Four strictly correlated electrons in a row of three Gaussian dots

On a continuous line, the density ρ is a sum of normalized peaks, with weights 1 for exp(−0.25x²), 2 for exp(−0.5(x − 2)²) and 1 for exp(−2(x − 4)²). Pairs at distance d repel with w = 1/d − 1/√(d² + 16). V is the least mean repulsion of any plan, a joint distribution of the four positions with density ρ.

Bounds on the repulsion are rounded outwards (lower ones down, upper ones up), but the terms of a sum to the nearest. Gaps come from the printed numbers.

Let N(x) be the mean number to the left of x. For falling, convex w, Seidl's plan is optimal (Colombo, De Pascale and Di Marino): draw t uniformly from (0, 1), and put the electrons where N(x) = t, t + 1, t + 2 and t + 3. It keeps the count in every interval as steady as whole numbers allow. Here the electrons' territories meet at x = 0.89, 2.09 and 3.48.

To bound its energy, cut t into K equal slices. Since w is convex, a pair's mean repulsion in a slice is at least w at its mean distance (Jensen), and at most the chord of w there, drawn across all distances that the positions' ranges allow (w at the least, if they are unbounded). For K = 5, with the chords from unrounded positions:
t | ranges of the positions | mean positions | repulsion ≥ | ≤
0 to 0.2 | −∞ to −1.20, 0.89 to 1.17, 2.09 to 2.32, 3.48 to 3.72 | −1.98, 1.03, 2.20, 3.60 | 0.132 + 0.066 + 0.034 + 0.615 + 0.179 + 0.478 ≥ 1.50 | 1.76
0.2 to 0.4 | −1.20 to −0.42, 1.17 to 1.41, 2.32 to 2.57, 3.72 to 3.94 | −0.78, 1.29, 2.44, 3.83 | 0.261 + 0.116 + 0.053 + 0.629 + 0.183 + 0.483 ≥ 1.72 | 1.84
0.4 to 0.6 | −0.42 to 0.13, 1.41 to 1.64, 2.57 to 2.86, 3.94 to 4.17 | −0.13, 1.53, 2.71, 4.05 | 0.372 + 0.148 + 0.066 + 0.608 + 0.185 + 0.509 ≥ 1.88 | 2.01
0.6 to 0.8 | 0.13 to 0.55, 1.64 to 1.87, 2.86 to 3.18, 4.17 to 4.45 | 0.35, 1.76, 3.02, 4.30 | 0.473 + 0.167 + 0.075 + 0.555 + 0.183 + 0.543 ≥ 1.99 | 2.14
0.8 to 1 | 0.55 to 0.89, 1.87 to 2.09, 3.18 to 3.48, 4.45 to ∞ | 0.73, 1.98, 3.33, 4.73 | 0.561 + 0.175 + 0.073 + 0.504 + 0.158 + 0.478 ≥ 1.94 | 2.40

Averaging over the slices, with the last upper bound standing for V in gap/V:
K | V ≥ | V ≤ | gap/V | time
1 | 1.73 | no bound | – | 0.01 s
2 | 1.79 | 3.32 | 84% | 0.01 s
5 | 1.806 | 2.030 | 12% | 0.03 s
20 | 1.8175 | 1.8350 | 0.96% | 0.1 s
100 | 1.81833 | 1.81968 | 0.074% | 0.5 s
500 | 1.818414 | 1.818562 | 0.0081% | 3 s

The dual certificate is the Kantorovich potential u, whose slope at x is the leftward force from the other electrons when one is at x. With u(−∞) = 0, uncertified and from unrounded positions:
x | ρ | N(x) | the others | u′ | u
−3 | 0.030 | 0.017 | 0.9, 2.1, 3.5 | 0.07 | 0.14
−2.5 | 0.059 | 0.039 | 0.9, 2.1, 3.5 | 0.10 | 0.18
−2 | 0.10 | 0.079 | 1.0, 2.2, 3.6 | 0.14 | 0.24
−1.5 | 0.16 | 0.145 | 1.1, 2.3, 3.7 | 0.19 | 0.33
−1 | 0.23 | 0.242 | 1.2, 2.4, 3.8 | 0.27 | 0.44
−0.5 | 0.30 | 0.374 | 1.4, 2.5, 3.9 | 0.37 | 0.60
0 | 0.39 | 0.546 | 1.6, 2.8, 4.1 | 0.52 | 0.82
0.5 | 0.52 | 0.772 | 1.8, 3.1, 4.4 | 0.71 | 1.13
1 | 0.70 | 1.078 | −2.0, 2.2, 3.6 | 0.75 | 1.51
1.5 | 0.86 | 1.473 | −0.2, 2.7, 4.0 | 0.52 | 1.85
2 | 0.90 | 1.921 | 0.8, 3.4, 4.7 | −0.01 | 1.97
2.5 | 0.77 | 2.346 | −0.6, 1.3, 3.9 | −0.32 | 1.85
3 | 0.62 | 2.688 | 0.3, 1.7, 4.3 | −0.14 | 1.73
3.5 | 0.76 | 3.018 | −3.0, 0.9, 2.1 | −0.63 | 1.66
4 | 0.91 | 3.452 | −0.3, 1.5, 2.6 | −0.69 | 1.33
4.5 | 0.52 | 3.828 | 0.6, 1.9, 3.2 | −0.76 | 0.96
5 | 0.12 | 3.974 | 0.8, 2.1, 3.4 | −0.52 | 0.63

Moving the peaks, with their shapes fixed (K = 200):
centres | V ≥ | V ≤
0, 1, 2 | 3.22683 | 3.22770
0, 1.5, 3 | 2.41753 | 2.41828
0, 3, 6 | 1.12366 | 1.12398
0, 4, 8 | 0.79180 | 0.79206